Moment bounds for ions of spin 1 and 3/2 joined by a ligand at 120°

The cluster has seven orbitals and nine electrons, with model parameters in eV:
- ion A: orbitals d₁ and d₂ at ε = −2.8; U = 4, J = 0.6
- ligand L: orbitals x and y at ε = −6; U = 3, J = 0.6
- ion B: orbitals d₁, d₂ and d₃ at ε = −5.6; U = 4, J = 0.6
Each atom has Σ εᵢnᵢ + U Σ nᵢ↑nᵢ↓, plus Kanamori's (U − 5J/2)nᵢnⱼ − 2J Sᵢ·Sⱼ + J(c†ᵢ↑c†ᵢ↓cⱼ↓cⱼ↑ + h.c.) for each pair of its orbitals. The hopping −t Σσ (c†ᵢσ cⱼσ + h.c.) has t = 0.87 for A(d₁)–L(x); t = −0.87 for B(d₁)–L(x); t = 0.5 for A(d₁)–L(y) and B(d₁)–L(y).

E(S) is this finite model's lowest energy with total spin S, measured from −25.6 eV, the rounded minimum without hopping. Do high-degree operators on single atoms or bilinears between atoms give the better lower bound?

Bounds are rounded outwards (lower ones down, upper ones up). Gaps and percentages come from the printed numbers, and those marked ≤ are rounded up.

Writing n(s) for n electrons with spin s, the interacting atoms have these lowest energies at and near their fillings:
- A: 1(1/2) at −2.8; 2(0) at −2.2; 2(1) at −3.4; 3(1/2) at 0.6
- L: 2(0) at −9.6; 2(1) at −10.8; 3(1/2) at −12; 4(0) at −12
- B: 2(0) at −7.8; 2(1) at −9; 3(1/2) at −8.4; 3(3/2) at −10.2; 4(0) at −5; 4(1) at −6.2

Without hopping, a lowest state has 2(1) on A, 4(0) on L and 3(3/2) on B, at −3.4 − 12 − 10.2. With it, numerical eigenvectors give E(1/2) ≤ −0.47919, E(3/2) ≤ −0.47476 and E(5/2) ≤ −0.46725. For certified lower bounds we minimize ⟨H⟩ over symmetric moments that make ⟨X†Y⟩ positive semidefinite for X and Y in one list for the whole cluster, in a state annihilated by Σnᵢ − 9, by the total Sᶻ − S and S⁺, and by operators that lead to an impossible sector. The list always has 1, c, c† and the bilinears within each atom.

One route adds the bilinears between atoms, which gives the D, Q and G conditions. The other makes each interacting atom's density matrix positive, and adds the spin-½ parts of its cubic operators c†cc and quintic ones c†c†ccc, with adjoints, in which just one orbital, a hopping one, appears an odd number of times. For example, with A's orbitals numbered in order, the commutator of c₁↑ with that atom's energy is −2.8c₁↑ + 4n₁↓c₁↑ + 2.2n₂↑c₁↑ + 2.8n₂↓c₁↑ − 0.6S⁻₂c₁↓ + 0.6c†₁↓c₂↓c₂↑. Spin dressing adds Sᶻc↑ + S⁻c↓, with an ion's spin and another atom's hopping electron.

constraints | moments for each S | seconds | E(1/2) ≥ | E(3/2) ≥ | E(5/2) ≥ | gap/|E(1/2)|
atomic density matrices | 211, 211, 211 | 0.8 | −0.710 | −0.604 | −0.4695 | 48%
those + cubic | 451, 451, 451 | 2.4 | −0.4996 | −0.4926 | −0.46726 | 4.3%
those + cubic + quintic | 1335, 1335, 1335 | 22 | −0.4965 | −0.4897 | −0.46726 | 3.6%
DQG | 359, 359, 359 | 1.2 | −0.4806 | −0.47479 | −0.46726 | 0.29%
DQG + atomic density matrices | 409, 409, 409 | 3.0 | −0.4805 | −0.47479 | −0.46726 | 0.27%
both routes | 1453, 1453, 1453 | 33 | −0.47999 | −0.47479 | −0.46726 | 0.17%
both + spin dressing | 1807, 1807, 1807 | 63 | −0.47935 | −0.47478 | −0.46726 | 0.033%

For the doublet, which hopping takes down to −0.479 eV, the atomic route leaves 12 times the gap that DQG does. The trial states put the quartet 4.43 meV above the doublet, and the table proves at least 4.41 meV. These are some uncertified optimal moments for S = 1/2, each rounded on its own, where a hop is Σσ (c†c + h.c.).

mean of | first row | with cubic | DQG | last row | trial state, symmetrized
electrons in A(d₁) | 1.000 | 1.019 | 1.053 | 1.053 | 1.053
electrons in A(d₂) | 1.049 | 1.046 | 1.000 | 1.000 | 1.000
electrons in L(x) | 1.839 | 1.908 | 1.916 | 1.917 | 1.917
electrons in L(y) | 1.995 | 1.972 | 1.977 | 1.977 | 1.977
electrons in B(d₁) | 1.000 | 1.029 | 1.054 | 1.054 | 1.053
electrons in B(d₂) | 1.059 | 1.013 | 1.000 | 1.000 | 1.000
spin squared on A | 1.936 | 1.911 | 1.931 | 1.932 | 1.932
spin squared on B | 3.540 | 3.647 | 3.652 | 3.654 | 3.654
hop A(d₁)–L(x) | 0.769 | 0.444 | 0.415 | 0.411 | 0.410
hop A(d₁)–L(y) | 0.043 | 0.225 | 0.199 | 0.202 | 0.203
hop L(x)–B(d₁) | −0.768 | −0.438 | −0.415 | −0.410 | −0.410
hop L(y)–B(d₁) | 0.042 | 0.221 | 0.199 | 0.202 | 0.202
spin product of A and B | −2.303 | −2.370 | −2.386 | −2.387 | −2.387

Scaling every hopping changes the comparison as follows, leaving out S = 5/2 (within 1 meV throughout).

S | factor | E(S) ≤ | with cubic | gap | DQG | gap
1/2 | 0.25 | −0.031358 | −0.031449 | 0.29% | −0.031365 | ≤0.03%
1/2 | 0.5 | −0.12418 | −0.1257 | 1.2% | −0.12429 | 0.089%
1/2 | 2 | −1.7233 | −1.906 | 11% | −1.7363 | 0.75%
1/2 | 4 | −6.3292 | −6.667 | 5.3% | −6.3699 | 0.64%
3/2 | 0.25 | −0.031336 | −0.031428 | 0.29% | −0.031338 | ≤0.01%
3/2 | 0.5 | −0.12385 | −0.1253 | 1.2% | −0.12386 | ≤0.01%
3/2 | 2 | −1.68369 | −1.835 | 9.0% | −1.68407 | 0.023%
3/2 | 4 | −6.1368 | −6.315 | 2.9% | −6.1394 | 0.042%